Counting the levels of the cubic soft-core Coulomb potential

In the continuum in three dimensions, H = −½∇² + V(r) in atomic units, with V(r) = −1/(r³ + 8000)^(1/3). For E = −0.01, −0.016 and −0.025, limit the number N(ℓ) of levels below E with angular momentum ℓ, and the total Σ(2ℓ + 1)N(ℓ).

Limits and their constants are rounded outwards to the digits shown (lower ones down, upper ones up), before being turned into whole counts. The tables' limits and the percentages come from the printed numbers.

In t = ln r, N(ℓ) counts the levels of −d²/dt² − q below −λ², where λ = ℓ + ½ and q = r²(E − V)/0.5. At E = −0.01, q = 2r²/(8000 + r³)^(1/3) − 0.02r², which peaks at r ≈ 52 and vanishes at 99.7. As q ≤ 48.03 ≤ 7.5², only ℓ ≤ 6 can count (Hardy). Each nodal interval needs its own share of ∫q₊^p dt, where q₊ = max(q, 0) (Bargmann for p = 1, otherwise Glaser–Martin–Grosse–Thirring):
∫q₊ dt ≈ 72.888, times 1/2, gives N ≤ 36.45/λ
∫q₊² dt ≈ 2516.2, times 3/16, gives N ≤ 471.8/λ³
∫q₊⁴ dt ≈ 4176100, times 945/8192, gives N ≤ 481800/λ⁷
∫√q₊ dt ≈ 14.996, times 2/π, gives N ≤ 9.55, as V is monotonic (Calogero–Cohn)
Solvable wells in t, with y ∝ r^b, give both limits. Morse's c + A(2y − y²) has ⌈(√A − √(λ² − c))/|b| − ½⌉ levels. Pöschl and Teller's c + Ay/(1 + y)² has ⌈(√(A + b²/4) − 2√(λ² − c))/b − ½⌉ levels. A negative count means none. Interval arithmetic proves:
(a) Aimed at ℓ = 4, y = r/52 allows q ≥ −16.16 + 64(2y − y²), so N ≥ ⌈7.500 − √(λ² + 16.16)⌉.
(b) Aimed at ℓ = 0, y = (r/55)^(5/4) allows q ≥ −3.63 + 50(2y − y²), so N ≥ ⌈5.156 − 4√(λ² + 3.63)/5⌉.
(c) Aimed at ℓ = 4, y = (r/47)^(5/2) allows q ≤ 7.63 + 172y/(1 + y)², so N ≤ ⌈4.770 − 4√(λ² − 7.63)/5⌉ for λ² > 7.63.
(d) Aimed at ℓ = 0, y = r/52 allows q ≤ 0.03 + 48(2y − y²), so N ≤ ⌈6.429 − √(λ² − 0.03)⌉.
The table has the three integral limits that depend on λ, which are to be rounded down, and the lettered ones, which are to be rounded up. Then come the range that all the limits prove, Calogero and Cohn's included, and the true N from a validated node count.
ℓ | p=1 | p=2 | p=4 | (a) | (b) | (c) | (d) | proved | N
0 | 72.9 | 3780 | 61700000 | 3.44 | 3.58 | none | 5.96 | 4–6 | 5
1 | 24.3 | 140 | 28200 | 3.20 | 3.21 | none | 4.94 | 4–5 | 4
2 | 14.6 | 30.2 | 790 | 2.76 | 2.64 | none | 3.94 | 3–4 | 3
3 | 10.5 | 11.1 | 74.9 | 2.16 | 1.96 | 3.06 | 2.94 | 3 | 3
4 | 8.10 | 5.18 | 12.9 | 1.46 | 1.24 | 1.93 | 1.94 | 2 | 2
5 | 6.63 | 2.84 | 3.17 | 0.68 | 0.49 | 0.97 | 0.94 | 1 | 1
6 | 5.61 | 1.72 | 0.99 | −0.15 | −0.27 | 0.07 | −0.06 | 0 | 0
The total, 82, is bracketed by 4 + 12 + 15 + 21 + 18 + 11 = 81 and 6 + 15 + 20 + 21 + 18 + 11 = 91. For ℓ ≤ 6, Bargmann alone allows 487, and all the integrals 211. Numerically, as λ rises from ½, N drops at λ ≈ 0.54, 2.32, 3.84, 5.17 and 6.37. These have Σλ ≈ 18.24 and Σλ³ ≈ 465.9, which are 50% and 99% of their Lieb–Thirring limits, 36.45 and 471.8.

At E = −0.016, q = 2r²/(8000 + r³)^(1/3) − 0.032r², which peaks at r ≈ 34 and vanishes at 61.8. As q ≤ 26.94 ≤ 5.5², only ℓ ≤ 4 can count. The integrals are about 35.806, 682.31, 353840 and 10.089, so N ≤ 17.91/λ, 128.0/λ³, 40820/λ⁷ and 6.43.
(a) Aimed at ℓ = 3, y = r/34 allows q ≥ −18.43 + 45(2y − y²), so N ≥ ⌈6.208 − √(λ² + 18.43)⌉.
(b) Aimed at ℓ = 0, y = (r/38)^(3/2) allows q ≥ −0.65 + 25(2y − y²), so N ≥ ⌈17/6 − 2√(λ² + 0.65)/3⌉.
(c) Aimed at ℓ = 3, y = (r/32)³ allows q ≤ 5.18 + 92y/(1 + y)², so N ≤ ⌈2.737 − 2√(λ² − 5.18)/3⌉ for λ² > 5.18.
(d) Aimed at ℓ = 0, y = (r/28)^(5/2) allows q ≤ 0.14 + 128y/(1 + y)², so N ≤ ⌈4.054 − 4√(λ² − 0.14)/5⌉.
ℓ | p=1 | p=2 | p=4 | (a) | (b) | (c) | (d) | proved | N
0 | 35.9 | 1030 | 5230000 | 1.88 | 2.20 | none | 3.79 | 3–4 | 3
1 | 11.94 | 37.93 | 2390 | 1.66 | 1.69 | none | 2.90 | 2–3 | 2
2 | 7.17 | 8.20 | 66.9 | 1.24 | 1.08 | 2.05 | 2.08 | 2–3 | 2
3 | 5.12 | 2.99 | 6.35 | 0.66 | 0.43 | 0.97 | 1.28 | 1 | 1
4 | 3.98 | 1.41 | 1.10 | −0.02 | −0.22 | 0.15 | 0.47 | 0–1 | 1
The total, 35, is bracketed by 3 + 6 + 10 + 7 = 26 and 4 + 9 + 15 + 7 + 9 = 44.

At E = −0.025, q = 2r²/(8000 + r³)^(1/3) − 0.05r², which peaks at r ≈ 24 and vanishes at 38.3. As q ≤ 12.44 ≤ 4.5², only ℓ ≤ 3 can count. The integrals are about 14.303, 122.60, 13319 and 6.1323, so N ≤ 7.152/λ, 22.99/λ³, 1537/λ⁷ and 3.91.
(a) Aimed at ℓ = 0, y = (r/24)^(3/2) allows q ≥ −1.11 + 12(2y − y²), so N ≥ ⌈1.809 − 2√(λ² + 1.11)/3⌉.
(b) Aimed at ℓ = 2, y = (r/22)⁴ allows q ≤ 3.31 + 40y/(1 + y)², so N ≤ ⌈1.159 − √(λ² − 3.31)/2⌉ for λ² > 3.31.
(c) Aimed at ℓ = 0, y = (r/18)³ allows q ≤ 0.14 + 68y/(1 + y)², so N ≤ ⌈2.294 − 2√(λ² − 0.14)/3⌉.
ℓ | p=1 | p=2 | p=4 | (a) | (b) | (c) | proved | N
0 | 14.4 | 184 | 197000 | 1.03 | none | 2.08 | 2–3 | 2
1 | 4.77 | 6.82 | 89.96 | 0.58 | none | 1.33 | 1–2 | 1
2 | 2.87 | 1.48 | 2.52 | 0.0003 | 0.31 | 0.65 | 1 | 1
3 | 2.05 | 0.54 | 0.24 | −0.63 | −0.33 | −0.02 | 0 | 0
The total, 10, is bracketed by 2 + 3 + 5 = 10 and 3 + 6 + 5 = 14.